The order of the levels of a potential that changes its power

In the continuum in three dimensions, H = −∇² + V(r) (ħ = 1, mass ½), with V(r) = 0.5(1 + r²)^(3/2). A level's label starts with its number of radial nodes plus one. In what order do the lowest levels come, and how short a proof does each step have?

Bounds are rounded outwards (lower ones down, upper ones up), and each staircase's heights away from the curve that it bounds, sometimes with an extra margin. Gaps between levels come from the printed numbers.

At a fixed energy ε, the reduced radial function obeys w″ = Qw, with Q = ℓ(ℓ + 1)/r² + (V − ε). By Sturm's theorem its zeros count the sector's levels below ε, and raising Q can only remove zeros. So a staircase above Q can prove that one level is below ε, and a staircase below Q that the next is above. The table lists consecutive levels from a validated integration, with the running number of states, not counting spin. It then gives the uncertified kinetic energy, the gap to the next level, between the middles of their intervals and relative to the lower one's kinetic energy, a separating ε, and the fewest steps found for the two staircases, with at most 60 each and round radii.

level | E between | states | ⟨T⟩ | gap | ε | steps
1s | 3.599 and 3.600 | 1 | 1.71 | 133% | 4.7 | 4 + 3
1p | 5.876 and 5.877 | 4 | 3.01 | 80% | 7.1 | 8 + 3
1d | 8.277 and 8.278 | 9 | 4.39 | 4.7% | – | none found
2s | 8.483 and 8.484 | 10 | 4.54 | 51% | 9.6 | 7 + 4
1f | 10.781 and 10.782 | 17 | 5.84 | 4.9% | – | none found
2p | 11.068 and 11.069 | 20 | 6.04 | 38% | 12.2 | 14 + 4
1g | 13.373 and 13.374 | 29 | 7.35 | 4.7% | – | none found
2d | 13.720 and 13.721 | 34 | 7.59 | 2.1% | – | none found
3s | 13.878 and 13.879 | 35 | 7.70 | – | – | –

Three of these pairs of staircases are written out below. On a step of height ±k², let a be k times its length. Then y = w′/w becomes k(y + k tanh a)/(k + y tanh a) for +k², and k(y − k tan a)/(k + y tan a) for −k². w starts at zero, and the last step adds a zero if it's entered with y < −k. A wall is an infinitely high step, which starts w at zero or ends the count. Each row gives the radius where a step ends, its height (proved in interval arithmetic), a, the new y and the zeros so far. The proof itself uses unrounded a and y.

For 1p < 7.1, Q = 2/r² − 7.1 + 0.5(1 + r²)^(3/2), and a staircase above Q must give at least one zero:
r | height | a | y | zeros
0.32 | wall | – | ∞ | 0
0.6 | 13.02 | 1.010 | 4.711 | 0
0.87 | −0.75 | 0.2338 | 1.962 | 0
1.5 | −3.28 | 1.141 | −0.5912 | 0
1.8 | −2.11 | 0.4358 | −1.564 | 0
2.2 | 0.37 | 0.2433 | −3.671 | 0
3 | 8.94 | 2.392 | 3.523 | 1
∞ | wall | – | – | 1

For 1d > 7.1, Q = 6/r² − 7.1 + 0.5(1 + r²)^(3/2), and a staircase below Q must give no zeros:
r | height | a | y | zeros
0.81 | 3.11 | 1.428 | 1.978 | 0
2.25 | −1.52 | 1.775 | −1.176 | 0
∞ | 1.54 | – | k ≈ 1.241 | 0

For 2s < 9.6, Q = 0.5(1 + r²)^(3/2) − 9.6, and a staircase above Q must give at least two zeros:
r | height | a | y | zeros
0.86 | −8.45 | 2.500 | −3.891 | 0
1.65 | −6 | 1.935 | 0.4904 | 1
1.9 | −4.65 | 0.5391 | −0.7038 | 1
2.15 | −2.93 | 0.4279 | −1.827 | 1
2.45 | −0.33 | 0.1723 | −4.318 | 1
3.2 | 9.25 | 2.281 | 3.431 | 2
∞ | wall | – | – | 2

For 1f > 9.6, Q = 12/r² − 9.6 + 0.5(1 + r²)^(3/2), and a staircase below Q must give no zeros:
r | height | a | y | zeros
1.05 | 2.8 | 1.757 | 1.776 | 0
2.3 | −1.62 | 1.591 | −0.9516 | 0
2.8 | 0.55 | 0.3708 | −1.264 | 0
∞ | 5.07 | – | k ≈ 2.252 | 0

For 2p < 12.2, Q = 2/r² − 12.2 + 0.5(1 + r²)^(3/2), and a staircase above Q must give at least two zeros:
r | height | a | y | zeros
0.195 | wall | – | ∞ | 0
0.36 | 40.93 | 1.056 | 8.160 | 0
0.52 | 3.84 | 0.3135 | 3.866 | 0
0.68 | −4.08 | 0.3232 | 1.944 | 0
0.87 | −6.99 | 0.5023 | 0.3500 | 0
1.45 | −8.39 | 1.680 | −262.0 | 0
1.95 | −6.41 | 1.266 | 0.8238 | 1
2.15 | −5.1 | 0.4517 | −0.2309 | 1
2.3 | −3.93 | 0.2974 | −0.8695 | 1
2.45 | −2.6 | 0.2419 | −1.462 | 1
2.65 | −0.55 | 0.1483 | −2.229 | 1
2.9 | 2.48 | 0.3937 | −3.488 | 1
3.4 | 10.23 | 1.599 | 106.4 | 2
∞ | wall | – | – | 2

For 1g > 12.2, Q = 20/r² − 12.2 + 0.5(1 + r²)^(3/2), and a staircase below Q must give no zeros:
r | height | a | y | zeros
1.2 | 3.59 | 2.274 | 1.935 | 0
2.4 | −1.72 | 1.574 | −0.8945 | 0
2.8 | 0.06 | 0.09798 | −1.353 | 0
∞ | 3.49 | – | k ≈ 1.868 | 0